A ground-state bootstrap for a spin-½ chain of period two with YXY, YZY, X and Z terms

Each cell n ∈ ℤ has two spins ½, with Pauli matrices (Xₙ, Yₙ, Zₙ) and (X′ₙ, Y′ₙ, Z′ₙ), and

H = Σₙ [Y′ₙXₙ₊₁Y′ₙ₊₁ + 0.5 (Y′ₙZₙ₊₁Y′ₙ₊₁ + Zₙ) − 1.5 X′ₙ].

Without a trial state, bound ⟨Y′ₙXₙ₊₁Y′ₙ₊₁⟩ and the energy per cell, e, in every translation-invariant ground state.

Bounds are rounded outwards (lower ones down, upper ones up). Widths and percentages come from the printed bounds.

A ground state is stationary and no local operator A can lower its energy, so ⟨[H, A]⟩ = 0 and ⟨A†[H, A]⟩ ≥ 0. For example,

[H, Xₙ] = 2i(0.5Yₙ + 0.5Y′ₙ₋₁YₙY′ₙ),
[H, Zₙ] = 2i(−Y′ₙ₋₁YₙY′ₙ),
[H, X′ₙ] = 2i(−Y′ₙ₋₁XₙZ′ₙ − 0.5Y′ₙ₋₁ZₙZ′ₙ − Z′ₙXₙ₊₁Y′ₙ₊₁ − 0.5Z′ₙZₙ₊₁Y′ₙ₊₁),
[H, Z′ₙ] = 2i(1.5Y′ₙ + Y′ₙ₋₁XₙX′ₙ + 0.5Y′ₙ₋₁ZₙX′ₙ + X′ₙXₙ₊₁Y′ₙ₊₁ + 0.5X′ₙZₙ₊₁Y′ₙ₊₁).

A semidefinite program over locally translation-invariant density matrices on five spins (ordered 1, 1′, 2, …) gives only ⟨Y′ₙXₙ₊₁Y′ₙ₊₁⟩ ≥ −1. Each line adds one equation, or the real part of one inequality, rescaled and with its strings translated to the origin. It was picked for its gain and brevity, from up to 12 violated ones tried at that step. Its value at the previous optimum and the program's new bound follow.
- A = 2Y′₁ + iZ′₁: ⟨15X′₁ − 4Y′₁X₂Y′₂ − 2Y′₁Z₂Y′₂⟩ ≥ 12 (was 4.00), and now ⟨Y′ₙXₙ₊₁Y′ₙ₊₁⟩ ≥ −0.817.
- A = 2X₁ − iY₁ + Z₁: ⟨2X₁ − 5Z₁ − 2Y′₁X₂Y′₂ − Y′₁Z₂Y′₂⟩ ≥ 4 (was 1.71), and now ⟨Y′ₙXₙ₊₁Y′ₙ₊₁⟩ ≥ −0.804.
- A = Y₁X′₁: ⟨X₁X′₁ + 2Y₁Z′₁X₂Y′₂ + Y₁Z′₁Z₂Y′₂⟩ = 0 (was 0.60), and now ⟨Y′ₙXₙ₊₁Y′ₙ₊₁⟩ ≥ −0.788.
- A = X₁Y₂: ⟨X₁X₂ − Y₁Y₂ + X₁Y′₁X₂Y′₂ − 2X₁Y′₁Z₂Y′₂ − Y′₁Y₂Y′₂Y₃⟩ = 0 (was −0.43), and now ⟨Y′ₙXₙ₊₁Y′ₙ₊₁⟩ ≥ −0.777.

Starting afresh from ⟨Y′ₙXₙ₊₁Y′ₙ₊₁⟩ ≤ 1:
- A = Y′₁ + iZ′₁: ⟨3X′₁ − 2Y′₁X₂Y′₂ − Y′₁Z₂Y′₂⟩ ≥ 3 (was −2.00), and now ⟨Y′ₙXₙ₊₁Y′ₙ₊₁⟩ ≤ 0.077.
- A = Y₁: ⟨X₁ + Y′₁X₂Y′₂ − 2Y′₁Z₂Y′₂⟩ = 0 (was 0.71), and now ⟨Y′ₙXₙ₊₁Y′ₙ₊₁⟩ ≤ 0.070.
- A = 2X₁ − iY₁ − iY₁X′₁: ⟨3Z₁ + 2X′₁ + Z₁X′₁ + 2Y′₁Y′₂ + 2Y′₁X₂Y′₂ + 3Y′₁Z₂Y′₂⟩ ≤ −2 (was 2.79), and now ⟨Y′ₙXₙ₊₁Y′ₙ₊₁⟩ ≤ 0.019.
- A = Y′₁Y₂Y′₂: ⟨X₁ − 2Z₁ + Y′₁X₂Y′₂ + 3Y′₁Y₂Z′₂ + 3Z′₁Y₂Y′₂⟩ = 0 (was 1.99), and now ⟨Y′ₙXₙ₊₁Y′ₙ₊₁⟩ ≤ −0.084.

Starting afresh from e ≤ 2.238:
- A = 2Y′₁X₂ + 2iZ′₁X₂ + Z′₁Y₂: ⟨21Z₁ − 31X′₁ − 20X′₁Z₂ + 18Y′₁X₂Y′₂ + 9Y′₁Z₂Y′₂ + 8Y′₁X₂Y′₂Z₃ + 4Y′₁Z₂Y′₂Z₃⟩ ≤ −28 (was 73.96), and now e ≤ −0.518.
- A = Y′₁ − 2Y′₁Z₂ − iZ′₁Z₂: ⟨3Z₁ + 9X′₁ − 6X′₁Z₂ − 5Y′₁X₂Y′₂ − Y′₁Z₂Y′₂⟩ ≥ 6 (was −0.58), and now e ≤ −0.908.
- A = 2X₂ − iY₂ − iX′₁Y₂: ⟨3Z₁ + 2X′₁ + X′₁Z₂ + 2Y′₁Y′₂ + 2Y′₁X₂Y′₂ + 3Y′₁Z₂Y′₂⟩ ≤ −2 (was 5.77), and now e ≤ −1.153.

The state may be averaged over complex conjugation and over the Pauli strings that commute with H, which settles many equations. With the remaining ones that fit the window (for single strings A within it), and the inequalities of all A on k adjacent spins, the bounds are as follows. Widths are those of e, relative to the estimate |e| ≈ 2.18783 from the trial state below.

spins | k | equations | ⟨Y′ₙXₙ₊₁Y′ₙ₊₁⟩ | e | width / |e| | time
4 | 1 | 6 | −0.726 to −0.108 | −2.248 to −1.779 | 21% | 0.08 s
5 | 2 | 16 | −0.574 to −0.223 | −2.2333 to −1.926 | 14% | 0.4 s
6 | 3 | 132 | −0.3027 to −0.2943 | −2.197 to −2.182 | 0.69% | 14 s

A matrix-product state of bond dimension 16 has ⟨Y′ₙXₙ₊₁Y′ₙ₊₁⟩ = −0.2947 and proves e ≤ −2.18783. On five spins:

conditions | ⟨Y′ₙXₙ₊₁Y′ₙ₊₁⟩
equations only | −1 to 1
equations, k = 1 | −0.713 to −0.109
equations, k = 2 | −0.574 to −0.223
e ≤ −2.18783 only | −0.537 to −0.142
equations, k = 2, e ≤ −2.18783 | −0.430 to −0.273

On five spins positivity alone gives e ≥ −2.2379, and commutators raise that to −2.2333, closing about 9% of its gap to −2.18783. Without a trial state, the best bounds are −0.3027 ≤ ⟨Y′ₙXₙ₊₁Y′ₙ₊₁⟩ ≤ −0.2943 and −2.197 ≤ e ≤ −2.182. They come from the first table's row for six spins. The programs' certificates are not printed.